Closed-walk bounds for the Γ-matrix Kitaev model on a bond-depleted square lattice, K = (1, 1, 1, 1)

Spins 3/2, each with five anticommuting Hermitian matrices Γ that square to 1, sit on an infinite square lattice with 3/10 of its bonds removed. Its 2D cell has five sites (A, B1, B2, C1, C2), and B1(1,0) is B1 shifted by (1,0) cells. Each cell's seven bonds form four symmetry classes:
class 1, K₁ = 1: B1–C2, B2–C1 (making dimers)
class 2, K₂ = 1: A–B1(1,0), A–B2(−1,0) (making three-site paths)
class 3, K₃ = 1: C1–C2(−1,1) (making dimers)
class 4, K₄ = 1: A–B1, A–B2 (making three-site paths)
A site uses a different Γ for each of its bonds in H = Σ K ΓᵢΓⱼ. Bound the ground-state energy per site, e, without assuming a flux sector.

Bounds are rounded outwards (lower ones down, upper ones up). Gaps come from the printed bounds.

Kitaev's mapping turns H into free Majorana fermions with conserved bond signs uᵢⱼ = −uⱼᵢ = ±1. For the best signs, e = −⟨|ε|⟩/2, averaged over the eigenvalues ε of Mᵢⱼ = iKuᵢⱼ. Row sums show |ε| ≤ 4. The moments μₙ = ⟨εⁿ⟩ count closed walks, and odd loops cancel against their reverses. Let w₁ be the mean product of iu around these loops, from −1 (π flux) to 1:
w₁: A–B2–A(1,0)–B1(1,0), one square a cell
With ΣK² = 4 at A, 3 at B1 and 2 at C1,
  μ₂ = 14/5
  μ₄ = 14 + (8/5)w₁
  μ₆ = 428/5 + 24w₁
  μ₈ = 2894/5 + (1328/5)w₁ + (32/5)v
where −1 ≤ v ≤ 1 averages the one further loop a cell that 8 steps can trace.

Cauchy–Schwarz gives e ≥ −√μ₂/2 ≥ −0.8367. An even polynomial that touches t = |ε| from above at 1 and 5/2 uses more:
  1475 + 2211t² − 272t⁴ + 16t⁶ − 3430t = (t − 1)²(2t − 5)²(59 + 28t + 4t²) ≥ 0.
Averaging gives 3430⟨|ε|⟩ ≤ 26137/5 − (256/5)w₁, which is at most 26393/5, at w₁ = −1. So e ≥ −26393/34300 > −0.7695.

For a trial sector, take u = 1 along each bond as listed, but −1 on A–B1(1,0) and A(0,1)–B2(−1,1), repeated by (1,0) and (1,−2). Then w₁ = −1, and this sector has μ₄ = 62/5 and μ₆ = 308/5. Hölder's inequality gives e ≤ −√(μ₂³/μ₄)/2 ≤ −0.6652, and polynomials under |ε| of degree 8, 12, 16 and 60 give −0.7211, −0.7370, −0.7456 and −0.7513. An uncertified band sum is −0.7515.

Any even polynomial above |ε| on [0, 4] bounds e from below once every loop is given its worst flux. A linear program picks one of each degree, and Sturm's theorem checks it. The last two columns describe the uncertified optimum, and like the gap they use the loop relations.
degree | loop types | e ≥ | with loop relations | relative gap to −0.7513 | touches at t | w₁
2 | 0 | −0.8367 | −0.8367 | 11% | 1.7 | –
4 | 1 | −0.8144 | −0.8144 | 8.4% | 1.6, 4.0 | −1
6 | 1 | −0.7659 | −0.7659 | 1.9% | 1.0, 2.3 | −0.76
8 | 2 | −0.7657 | −0.7634 | 1.6% | 0.9, 2.2, 4.0 | −0.98
10 | 3 | −0.7572 | −0.7572 | 0.79% | 0.7, 1.9, 2.5 | −0.93
12 | 7 | −0.7567 | −0.7561 | 0.64% | 0.7, 1.8, 2.4, 4.0 | −0.94
14 | 15 | −0.7549 | −0.7543 | 0.40% | 0.6, 1.5, 2.3, 2.6 | −0.99
16 | 34 | −0.7549 | −0.7540 | 0.36% | 0.6, 1.5, 2.3, 2.5, 4.0 | −0.99
18 | 75 | −0.7549 | −0.7534 | 0.28% | 0.6, 1.3, 1.9, 2.3, 2.8 | −1.00
The 4676 loop relations at degree 18 are among the linear inequalities that follow when two loops' signs fix that of a third.

The best lower bound is the table's entry for degree 18 with loop relations, from a separate polynomial that isn't printed. So −0.7534 ≤ e ≤ −0.7513. At degree 18 with the loop relations, w₁ ≥ −0.8 would force e ≥ −0.7512, so over 90% of those squares have π flux.